Stretching zero-point energy of the bromomethyl radical

Consider the 3 bonds of the bromomethyl radical (SMILES [CH2]Br), leaving out all other motion: 1 is C–Br (1.856 Å, a = 1.62 Å⁻¹); 2 and 3 are C–H (1.076 Å, a = 1.92 Å⁻¹). With Δrᵢ a bond's extension and aᵢ its Morse parameter, let xᵢ = aᵢΔrᵢ ∈ ℝ, pᵢ = −i∂/∂xᵢ and yᵢ = 1 − exp(−xᵢ). Wilson's kinetic matrix and B3LYP/def2-TZVPP force constants, rounded and without couplings under 0.4%, give symmetric matrices g and f. In cm⁻¹, H = p·gp + y·fy, with

p·gp = 4.25p₁² + 66.8(p₂² + p₃²) − 4.1(p₁p₂ + p₁p₃) − 5.9p₂p₃,
y·fy = 33200y₁² + 39800(y₂² + y₃²) + 370(y₁y₂ + y₁y₃).

Bound its lowest eigenvalue E. All claims are about this model, not about experiment.

Bounds, including any figure marked "at least", are rounded outwards (lower ones down, upper ones up); within lower bounds, ε and d·η/2 are rounded up, and the bonds' energies down, while the full N is shrunk slightly. The percentages below come from the printed numbers.

Uncoupled, each bond would be a Morse oscillator with energy √(gᵢᵢfᵢᵢ) − gᵢᵢ/4, in all 374.570 + 2·1613.834 = 3602.238. Since |2gᵢⱼpᵢpⱼ| ≤ ε(gᵢᵢpᵢ² + gⱼⱼpⱼ²) for ε = |gᵢⱼ|/√(gᵢᵢgⱼⱼ), and likewise for f, paying for the cross terms leaves the shares (0.756, 0.833, 0.833) of the gᵢᵢ and (0.988, 0.994, 0.994) of the fᵢᵢ. So E ≥ 323.83 + 2·1469.78 = 3263.39, and with one quantum in bond 1 the next level is at least 3906.25.

Completing a square with any vector field F(x) gives p·gp ≥ div F − F·g⁻¹F. Take F = N(y − η) for a matrix N with diagonal d, so that div F = Σdᵢ(1 − yᵢ), and put η = f⁻¹d/2. What remains is a quadratic form, and

E ≥ tr N − d·η/2 whenever f − Nᵀg⁻¹N ⪰ 0.

For N = diag(282.5, 1539.6, 1539.6) that matrix has the pivots 13800, 2910, 4.69, and E ≥ 3361.7 − 30.33. The choice N = √(gf) makes the matrix vanish. Its trace is half the sum of the harmonic frequencies 739.1, 3190.1, 3332.3, which before their rounding is at least 3630.760. It has d = (371.47, 1629.65, 1629.65) and η = (0.00537, 0.0204, 0.0204), whose unrounded values give d·η/2 ≤ 34.320. A rounded version that passes the test exactly is N = [371.46, −41.13, −41.13; −28.63, 1629.64, −36.5; −28.63, −36.5, 1629.64], which gives 3596.420.

From above, take the product of exp(−bᵢ(1 − mᵢ)xᵢ + bᵢyᵢ), with b = (88.38, 24.41, 24.41) and means ⟨y⟩ = m = (0.00543, 0.0205, 0.0205). Its energy is 1783.95 (kinetic) + 1783.86 (variances) + 34.51 (m·fm). Ritz's method multiplies it by polynomials in y. Each distance below is to the best opposite bound, 3596.45907 or 3596.45946, relative to the anharmonic correction 34.320.

method | bound | distance | time
N diagonal | ≥ 3331.37 | 772% | 20 ms
N full (9 entries) | ≥ 3596.440 | 0.057% | 3 ms
degree 0 (1 function) | ≤ 3602.4 | 17% | 20 ms
degree 2 (10 functions) | ≤ 3596.57 | 0.32% | 20 ms
degree 4 (35 functions) | ≤ 3596.4606 | 0.0045% | 20 ms
degree 6 (84 functions) | ≤ 3596.45946 | 0.0011% | 20 ms

Temple's inequality, with the variance 0.1178 at degree 6 and the next level's bound 3906.25, gives E ≥ 3596.45907. That beats the full N. So 3596.45907 ≤ E ≤ 3596.45946 for the bromomethyl radical, and the uncoupled value is too high by at least 5.7.

Forcing some entries of N to zero, and maximizing its trace again, shows what the 2 kinds of pair with the largest |NᵢⱼNⱼᵢ| are worth; the loss is the fall in the lower bound. Couplings are relative to the geometric mean of the diagonal, and the correlation of the y's is the Ritz state's.

pairs | bonds | in g | in f | correlation | loss
(2,3) | C–H, C–H | −0.044 | 0 | −0.022 | 71
(1,2) (1,3) | C–Br, C–H | −0.122 | 0.005 | −0.051 | 130

For other masses, recalculate the full N, and the Ritz value at degree 6 with b and m adapted to the new g. A deuteron on bond 2 makes g₂₂ = 35.99 and 3168.072 ≤ E ≤ 3168.099.

Gaps and ratios use the printed bounds unless stated. Intermediate decimals and uncertified values are each rounded from full precision. The final lower bound is from Temple's inequality. The rounded N that is printed proves less.